Two strictly correlated electrons in a dome-shaped cloud with a dome-shaped core

In continuous three-dimensional space, two electrons have a density ρ that is the sum of a part ∝ √(1 − r²/4) for r < 2, holding 0.5, and a part ∝ (1 − r²/16)^(3/2) for r < 4, holding 1.5. Pairs at distance d repel with w = 1/d. V is the least mean repulsion of any plan, a joint distribution of the two positions with density ρ.

Bounds on the repulsion are rounded outwards (lower ones down, upper ones up). Gaps come from the printed numbers.

The distance is at most r₁ + r₂, with equality on opposite sides of the centre. Its mean is therefore at most ∫rρ ≈ 0.5·1.358 + 1.5·2.328 = 4.171, and as w is falling and convex, V ≥ w(∫rρ) ≥ 0.239. Placing the second electron at −r₁ gives V ≤ ∫ρ/(4r) ≤ 0.298. Convexity also makes it best to match small radii with large ones, since swapping partners brings two distances closer together whenever one pair has both larger radii. With N(r) the mean number within r, the optimal plan has N(r₁) = t and N(r₂) = 2 − t, for t uniform in (0, 1). The two radii meet at r = 2.00.

To bound its energy, cut t into K equal slices. Since w is convex, a pair's mean repulsion in a slice is at least w at its mean distance (Jensen), and at most the chord of w there, drawn across all distances that the positions' ranges allow (w at the least, if they are unbounded). For K = 5, with the chords from unrounded radii:
t | inner radius | outer radius | mean distance | repulsion ≥ | ≤
0 to 0.2 | 0 to 1.05 | 3.21 to 4.00 | 0.7821 + 3.458 | 0.2358 | 0.2481
0.2 to 0.4 | 1.05 to 1.35 | 2.88 to 3.21 | 1.212 + 3.036 | 0.2354 | 0.2368
0.4 to 0.6 | 1.35 to 1.58 | 2.59 to 2.88 | 1.4701 + 2.7296 | 0.2381 | 0.2391
0.6 to 0.8 | 1.58 to 1.78 | 2.30 to 2.59 | 1.683 + 2.445 | 0.2422 | 0.2431
0.8 to 1 | 1.78 to 2.00 | 2.00 to 2.30 | 1.887 + 2.154 | 0.2474 | 0.2485

Averaging over the slices, with the last upper bound standing for V in gap/V:
K | V ≥ | V ≤ | gap/V | time
1 | 0.239 | 0.320 | 34% | <0.01 s
2 | 0.2397 | 0.2575 | 7.4% | <0.01 s
5 | 0.23978 | 0.24312 | 1.4% | 0.01 s
20 | 0.239819 | 0.240106 | 0.12% | 0.05 s
100 | 0.2398208 | 0.2398387 | 0.0075% | 0.2 s
500 | 0.23982091 | 0.23982212 | 0.00050% | 1 s

The dual certificate is the Kantorovich potential u, with u′(r) = w′(r + f), where f is the partner's radius, and u(∞) = 0. Then u(r₁) + u(r₂) − w(d) is greatest on the plan, where it equals 0.480, so V = ∫ρu − 0.480. Uncertified values:
r | N(r) | f | w(r + f) | u(r) | u(f)
0.38 | 0.010 | 3.79 | 0.240 | 0.457 | 0.263
0.65 | 0.050 | 3.58 | 0.236 | 0.442 | 0.274
0.95 | 0.149 | 3.31 | 0.235 | 0.425 | 0.289
1.2 | 0.289 | 3.05 | 0.235 | 0.412 | 0.304
1.4 | 0.438 | 2.82 | 0.237 | 0.400 | 0.317
1.6 | 0.618 | 2.56 | 0.240 | 0.389 | 0.331
1.7 | 0.716 | 2.42 | 0.243 | 0.383 | 0.339
1.9 | 0.915 | 2.13 | 0.248 | 0.371 | 0.357
2.1 | 1.064 | 1.92 | 0.249 | 0.359 | 0.370
2.4 | 1.268 | 1.72 | 0.243 | 0.341 | 0.382
2.9 | 1.616 | 1.33 | 0.236 | 0.312 | 0.404
3.3 | 1.845 | 0.962 | 0.235 | 0.290 | 0.425